Frustrating spins 1 on a doubly bridged pair of tetrahedra

All 8 sites have spin s = 1. H = Σ J Sᵢ·Sⱼ over 14 bonds:
J = 4 on 3–4, 5–6
J = 1 on 1–3, 2–3, 3–6, 4–5, 5–7, 5–8
J = x on 1–2, 1–4, 2–4, 6–7, 6–8, 7–8
As x rises from 0, bound the first point x* at which the ground state's total spin changes.

Bounds are rounded outwards (lower ones down, upper ones up), and the intercepts and slopes of the states' lines are rounded up. Percentages come from the printed bounds.

Write H = A + xB. For x ≤ 0, Lieb–Mattis applies to the sublattices {1,2,4,6,7,8} and {3,5}, of spins 6×1 = 6 and 2×1 = 2, so S = 4. Let E be the lowest energy with S = 4, and F that of the other 8 sectors. Certified diagonalization (<0.1 s) gives, at x = 0:
S | multiplets | energy ≥ | slope ⟨B⟩ ≤
0 | 91 | −17.697 | 3.841
1 | 232 | −17.884 | 4.057
2 | 280 | −18.196 | 4.408
3 | 238 | −18.575 | 4.825
4 | 154 | −18.987 | 5.274
5 | 76 | −13.638 | 4.887
6 | 28 | −6.708 | 4.956
7 | 7 | 2.783 | 5.401
The one sector left out has energy ≥ 13.999.

Split B into solvable pieces, with S(…) summing spins:
  0.5 S(1,2,4)² ≥ 0; likewise S(6,7,8)²
Subtract the squares' s(s+1) terms, 3×2 = 6. So B ≥ −6. By Weyl, F ≥ −18.575 − 6x while E's state at x = 0 gives E ≤ −18.986 + 5.274x, so x* ≥ 0.411/11.274 ≥ 0.0364.

E and F are concave, so they lie above their chords and below their states' lines ⟨A⟩ + x⟨B⟩. The spin holds while one of E's lines is under F's chords, and has changed once one of F's lines is under E's chords. A coarse scan first finds the spin changed at x = 0.5, so start there.
x = 0.5: E ≥ −16.494 with line −18.777 + 4.57x, and F ≥ −18.7 (S = 0) with line −16.699 − 3.999x.
  −18.986 + 5.274x minus F's chord is −0.411 at 0 and 2.351 at 0.5, so x* ≥ 0.5×0.411/2.762 ≥ 0.074.
  −16.699 − 3.999x minus E's chord is 2.288 at 0 and −2.2045 at 0.5, so x* ≤ 0.5×2.288/4.4925 ≤ 0.26.
x = 0.2: E ≥ −17.95 with line −18.966 + 5.081x, and F ≥ −17.811 (S = 3) with line −18.242 + 2.16x.
  [0, 0.2] is safe: at worst, at 0.2, −17.949 < −17.811.
  −18.966 + 5.081x minus F's chord is −0.1388 at 0.2 and 2.2745 at 0.5, so x* ≥ 0.2 + 0.3×0.1388/2.4133 ≥ 0.217.
  −16.699 − 3.999x minus E's chord is 0.4512 at 0.2 and −2.2045 at 0.5, so x* ≤ 0.2 + 0.3×0.4512/2.6557 ≤ 0.251.
x = 0.27: E ≥ −17.598 with line −18.945 + 4.993x, and F ≥ −17.78 (S = 0) with line −16.699 − 3.999x.
  −18.966 + 5.081x minus F's chord is −0.1388 at 0.2 and 0.18587 at 0.27, so x* ≥ 0.2 + 0.07×0.1388/0.32467 ≥ 0.229.
  −18.242 + 2.16x minus E's chord is 0.14 at 0.2 and −0.0608 at 0.27, so x* ≤ 0.2 + 0.07×0.14/0.2008 ≤ 0.249.
x = 0.24: E ≥ −17.7478 with line −18.9553 + 5.0317x, and F ≥ −17.7415 (S = 2) with line −17.557 − 0.7681x.
  [0.2, 0.24] is safe: at worst, at 0.24, −17.747 < −17.742.
  −18.9553 + 5.0317x minus F's chord is −0.006192 at 0.24 and 0.183259 at 0.27, so x* ≥ 0.24 + 0.03×0.006192/0.189451 ≥ 0.2409.
  −17.557 − 0.7681x minus E's chord is 0.006456 at 0.24 and −0.166387 at 0.27, so x* ≤ 0.24 + 0.03×0.006456/0.172843 ≤ 0.2412.

So 0.2409 ≤ x* ≤ 0.2412. The width is 0.12% of the lower end, and Weyl's bound reached 15% of that end. To first order in x, S = 0 would cross at (−17.697 + 18.987)/(5.274 − 3.841) ≈ 0.900. Classical spins start to cant near 0.333. Further diagonalization finds a ground state with S = 2 at x = 0.242; S = 0 at x = 0.5, 1, 1.5, 2, 3 and 5; S = 2 at x = 10.